A Landau-level droplet of six bosons at L = 10 with Gaussian repulsion: bounds from smaller clusters

Six bosons in the plane are restricted to one Landau level, with orbitals of angular momentum 0, 1, 2, … and total angular momentum L = 10, which leaves 35 states. A pair of relative angular momentum m (even) has the energy V_m = (9/10)^m, as for a Gaussian potential in the lowest level. Bound the least interaction energy E.

Bounds are rounded outwards (lower ones down, upper ones up), the certificate's constant down, and the first term of each S(x) up. Gaps come from the printed numbers.

The energy is Σ V_m n_m, where n_m ≥ 0 is the mean number of pairs with that m, so conditions on the n_m bound it from below. The m of the 15 pairs sum to 6/2 times the part of L that isn't in the centre of mass, so Σ m n_m ≤ 6·10/2 = 30, a mean m ≤ 2. The optimum, on the convex hull of V_m, is n₂ = 15, with V₂ = 0.81, so E ≥ 15·0.81 → 12.150.

The guiding-centre structure factor at wave number √x is a mean square. Averaged over directions, that says S(x) = 3 exp(x/2) + Σ n_m L_m(x) ≥ 0, with Laguerre's L_m. With the first term rounded up, that optimum has S(1.5) ≈ 6.36 + 15·(−0.875) ≈ −6.8. Imposing it at 19 points up to x = 5 gives 12.249, at n₀ ≈ 2.75, n₂ ≈ 9.50 and n₄ ≈ 2.75 (rounded afterwards). The rounded certificate is V_m ≥ 0.98443 − 0.081 m + 0.015 L_m(1.5) for m = 0, 2, …, 10, so E ≥ 15·0.98443 − 0.081·30 − 0.015·6.36 ≥ 12.241. The unrounded certificate, which isn't printed, proves the stronger 12.249.

Clusters give another bound. Let e_k(M) be the least energy of k particles with angular momentum M. Any k of the six have the same energy per pair as the whole, and a mean internal M ≤ 10(k − 1)/5, so the lower convex hull of e_k over all M ≤ 10 bounds that energy. Only M near the mean are listed, but the hull also takes in the others, bounded by diagonalization or by the hull for k − 1.
k = 3, mean M ≤ 4: for M = 0 to 9, e₃ ≥ 3, 3, 2.715, 2.5725, 2.4706, 2.3484, 2.2052, 2.1562, 2.0283, 1.8906. The one internal state at M = 3 has (3 V₀ + 9 V₂)/4. The hull rests on M = 3 and 6, so E ≥ (15/3)·[(2/3)·2.5725 + (1/3)·2.2052] ≥ 12.250.
k = 4, mean M ≤ 6: for M = 1 to 10, e₄ ≥ 5.9999, 5.62, 5.43, 5.24, 5.1221, 4.9162, 4.7583, 4.5919, 4.4695, 4.3241. The hull rests on M = 4 and 8, so E ≥ (15/6)·[(1/2)·5.24 + (1/2)·4.5919] ≥ 12.289.
k = 5, mean M ≤ 8: for M = 3 to 10, e₅ ≥ 9.2875, 9.05, 8.8125, 8.6293, 8.422, 8.1974, 8.011, 7.7983. The hull rests on M = 8, so E ≥ (15/10)·8.1974 ≥ 12.296.

From above, the best single configuration, in the orbitals 0¹ 2⁵ (exponents are occupations), has n₀, n₂, …, n₁₀ ≈ 6.25, 5.00, 3.75, 0, 0, 0 and, from all its unrounded n_m, E ≤ 12.761. Diagonalization gives 4.19, 6.98, 3.48, 0.34, 0.01, 0.0001 and E ≤ 12.313.
bound | largest matrix | E ≥ | gap/12.313 | time
pairs | 1 | 12.150 | 1.3% | –
pairs and S(x) | 1 | 12.249 | 0.52% | 1 ms
k = 3 | 12 | 12.250 | 0.51% | 10 ms
k = 4 | 23 | 12.289 | 0.19% | 7 ms
k = 5 | 30 | 12.296 | 0.14% | 5 ms

For L = 7 to 12, the best of these methods, rerun at each L, put E in [13.043, 13.093], [12.788, 12.811], [12.542, 12.557], [12.296, 12.313], [12.056, 12.086], [11.817, 11.828]. So it falls strictly on reaching L = 8, 9, 10, 11 and 12, where the lowest state can't be a centre-of-mass excitation.